Moment hierarchy for the mixed-spin (1/2, 1) Heisenberg model on the two-sublattice honeycomb lattice

Spins 1/2 (A sites) and 1 (B sites) sit on the infinite honeycomb lattice. Its 2D cell has two sites (A, B), and B(−1,0) is B shifted by (−1,0) cells. Each cell's three bonds are equivalent, with J = 1: A–B, A–B(−1,0), A–B(0,−1).
H = Σ J Sᵢ·Sⱼ counts each bond once, with ħ = 1. Bound the ground-state energy per site, e.

Bounds and proved ranges are rounded outwards (lower ends down, upper ends up). Gaps and percentages come from the printed numbers.

Let c be the mean of ⟨S·S⟩ over the bonds. Then e = 1.5 c. Squares give a first bound. Their four-spin terms cancel by S×S = iS, and an unbonded pair is given its extreme S·S.
Let S be A's spin, and L the sum over B, B(−1,0), B(0,−1). For U = −4S − 0.5 L + iS×L and V = 2 + S·L,
  0 ≤ U†·U + V² = 16 + 14S·L + L².
On average S·L = 3c and L² ≤ 12, so 42c ≥ −28.
Multiplying by 1/28 gives e ≥ −1.0000.

Any state bounds e from above. These repeat a unit along the given cell vectors, perhaps with commuting or disjoint gates on top, so that interval arithmetic can evaluate them on the infinite lattice.
optimized unit | repeated by | e ≤
two unentangled spins | (1,0) (0,1) | −0.75 + 10⁻⁶
two spins with 3 commuting gates exp(−iθSᶻSᶻ), one a bond, in local axes | (1,0) (0,1) | −0.9342
two 12-site clusters | (3,−3) (1,3) | −0.8997
one 12-site cluster joined by one 4-site and two 3-site gates | (2,−2) (1,2) | −0.9539

The matrix ⟨P†Q⟩ over any list of operators is positive semidefinite in every state. A ground state averaged over symmetries keeps its energy, so entries can be equated under translations and 6 point operations, and many vanish or coincide by spin symmetries and time reversal. Optimizing over the remaining entries, or moments, is a semidefinite program, whose dual certificate is verified in interval arithmetic. Lists are centred on A and B, with 1 included, and reach is the sum of an operator's sites' distances from the centre, in bonds. For example, with A, B, B(−1,0) as sites 0 to 2, the matrix's real part, summed over components, includes
P \ Q | S₀ | S₁ | S₂ | iS₀×S₁ | iS₀×S₂
S₀ | 3/4 | c | c | −c | −c
S₁ | c | 2 | ⟨S₁·S₂⟩ | c | 0
S₂ | c | ⟨S₁·S₂⟩ | 2 | 0 | c
iS₀×S₁ | −c | c | 0 | 1 − (1/2)c | (1/2)⟨S₁·S₂⟩
iS₀×S₂ | −c | 0 | c | (1/2)⟨S₁·S₂⟩ | 1 − (1/2)c

rung | operators added (how many at each centre) | moments | e ≥ | relative gap to −0.9539 | seconds
1 | Sᵢ to reach 1 (4+4) | 3 | −1.8372 | 93% | <0.1
2 | Sᵢ to reach 8 (109+109) | 84 | −1.8372 | 93% | 0.2
3 | Sᵢ·Sⱼ on bonds to reach 13 (111+111) | 196 | −1.1931 | 25% | 0.5
4 | Sᵢ×Sⱼ on bonds to reach 11 (81+81) | 358 | −1.0259 | 7.5% | 1
5 | rank-2 SᵢSⱼ on bonds to reach 11 (81+81) | 358 | −1.0259 | 7.5% | 2
6 | products of spins two steps apart to reach 4 (81+81) | 924 | −0.9754 | 2.3% | 4
7 | three-spin products to reach 5 (48+48) | 1399 | −0.9673 | 1.4% | 6
8 | Sᵢ·Sⱼ on bonds to reach 15 (144+144); Sᵢ×Sⱼ on bonds to reach 13 (111+111); rank-2 SᵢSⱼ on bonds to reach 15 (144+144); products of spins two steps apart to reach 10 (405+405); three-spin products to reach 10 (216+216) | 4240 | −0.9662 | 1.3% | 100
Rank 2 is the symmetric traceless part of the tensor product, and pairs two steps apart get all three products. Three-spin products live on connected triples, as Sᵢ(Sⱼ·Sₖ) and Sᵢ·(Sⱼ×Sₖ). The levels of a three-arm star require 3c ≥ −2, but rungs 1, 2, 3, 4 and 5 have −3.674, −3.674, −2.386, −2.052 and −2.052. Rung 6 has −1.951.

Starting from rung 7's −0.9673, each group of operators is either dropped or extended by one shell, and the extensions' gains were used to choose rung 8:
operators | e ≥ if dropped | next reach (how many) | moments | e ≥ if extended
Sᵢ | −0.9770 | not run | – | –
Sᵢ·Sⱼ on bonds | −0.9681 | 15 (144+144) | 1477 | −0.9673
Sᵢ×Sⱼ on bonds | −0.9818 | 13 (111+111) | 1535 | −0.9673
rank-2 SᵢSⱼ on bonds | −0.9673 | 13 (111+111) | 1535 | −0.9673
products of spins two steps apart | −0.9716 | 6 (162+162) | 1678 | −0.9666
three-spin products | −0.9754 | 6 (96+96) | 1820 | −0.9666
Dropping Sᵢ×Sⱼ on bonds costs most, 0.0145 or 108% of that rung's gap. Adding Sᵢ·Sⱼ on bonds gained 0.6441 at first, but only 0.0008 of that is lost by dropping them now.

Rung 8 raises the −1.0000 worked out above to −0.9662, with a separate certificate that isn't printed. So −0.9662 ≤ e ≤ −0.9539, which is 0.2039 to 0.2162 below the unentangled state's −0.75. Quantum Monte Carlo on 968 sites at temperature 1/20 gives an uncertified −0.9573 ± 0.0002, 72% of the way from the lower bound to the upper. Minimizing and maximizing a mean under rung 7 and e ≤ −0.9539 bounds it too.
symmetry-averaged mean | rung 8, uncertified | proved range
S·S on A–A(1,0) (2 steps) | 0.190 | 0.152 to 0.221
S·S on A–B(1,−1) (3 steps) | −0.382 | −0.476 to −0.276
S·S on A–B(1,0) (3 steps) | −0.367 | −0.455 to −0.257
S·S on A–A(1,1) (4 steps) | 0.158 | 0.079 to 0.220
S·S on A–A(2,0) (4 steps) | 0.154 | 0.064 to 0.223